A two-dimensional donor with Rashba and Dresselhaus couplings, in a Zeeman field

In effective atomic units, H = ½p² + 1.25σ_xp_y − 0.75σ_yp_x − 2σ_z − 1/r, with Pauli matrices σ. The Rashba and Dresselhaus constants are 1 and 0.25, with x along [110]. Enclose E, the second level with J_z = L_z + σ_z/2 ≡ 1/2 mod 2, in the 2D continuum.

Bounds, including intermediate ones, are rounded outwards (lower ones down, upper ones up). Gaps and percentages come from the printed numbers.

Without the attraction, H₀ has the lowest band ½p² − √((1.25p_y)² + (0.75p_x)² + 2²). At its minimum the spin lies along the field, and the energy is E₀ = −2.

Giving 0.215p² to the attraction puts its second level in this sector, n = 3/2, at −(2/9)/0.43. Then the band of H₀ − 0.215p² starts at −1.25²/1.14 − 0.57·2²/3.125 ≥ −2.1003. Together, E ≥ −2.6171.

To prove E ≥ ε, show that H − ε has at most one negative eigenvalue. For a share t of the kinetic energy, write H − ε = [t(p² + λ²)/2 − 1/r] + W. The bracket is diagonal in the Sturmians, which are Coulomb functions with the common exponent λ and ⟨1/r⟩ = 1. Its entries are tλn − 1, with n = radial nodes + |m| + ½, so only the first few are negative. If W ≥ 0, then W ≥ WP(PWP)⁻¹PW for any projector P (Aronszajn), and with P on a few Sturmians that leaves a finite matrix.

Now P takes all Sturmians with n ≤ N. The upper bound is Rayleigh–Ritz's in the same shells, with its own λ, and both are checked in interval arithmetic.
N | functions | λ | t | lower | upper | gap/binding | seconds, given λ
3/2 | 4 | 0.95 | 0.52 | −2.49 | −2.22 | 0.77 | 0.009
5/2 | 9 | 1.2 | 0.4 | −2.363 | −2.3389 | 0.069 | 0.01
9/2 | 25 | 1.5 | 0.299 | −2.34886 | −2.34838 | 0.0014 | 0.01
13/2 | 49 | 1.5 | 0.299 | −2.3486117 | −2.3486061 | 1.6e-5 | 0.02
19/2 | 100 | 1.5 | 0.29 | −2.3486088343 | −2.3486088273 | 2.0e-8 | 0.02
The binding energy obeys 0.3486088273 ≤ E₀ − E ≤ 0.3486088343, and relative gaps use its lower end. The earlier lower bound falls short of the best upper one by 77% (shared kinetic energy).

Keeping only the lowest angular momenta, at N = 13/2 and the same λ, with t searched afresh:
max abs(m) | its weight in ψ at N = 19/2 (uncertified) | lower | upper
0 | 0.9443 | −2.64 | −2.22
1 | 0.0330 | −2.372 | −2.335
2 | 0.0211 | −2.3568 | −2.3454
3 | 0.0011 | −2.34895 | −2.34822
4 | 4.8e-4 | −2.34873 | −2.348532

The best Ritz function's moments (uncertified) are ⟨1/r⟩ ≈ 0.610, ⟨r⟩ ≈ 2.30, ⟨σ_xp_y⟩ ≈ −0.246, ⟨σ_yp_x⟩ ≈ 0.0708 and ⟨σ_z⟩ ≈ 0.932.

Other levels, bounded the same way:
sector | level | lower | upper | level − E ≥ | ≤
J_z ≡ −1/2 mod 2 | 1 | −2.76140 | −2.76139 | −0.41280 | −0.41278
J_z ≡ 1/2 mod 2 | 1 | −4.49650 | −4.49648 | −2.14790 | −2.14787

Varying the Zeeman field:
Zeeman field | E₀ | binding at least | at most
0 | −0.78125 | 0.37420 | 0.37421
1 | −1.10125 | 0.38497 | 0.38500
2 | −2 | 0.34860 | 0.34861
4 | −4 | 0.28244 | 0.28245
8 | −8 | 0.25155 | 0.25157
So the binding energy isn't monotonic in it.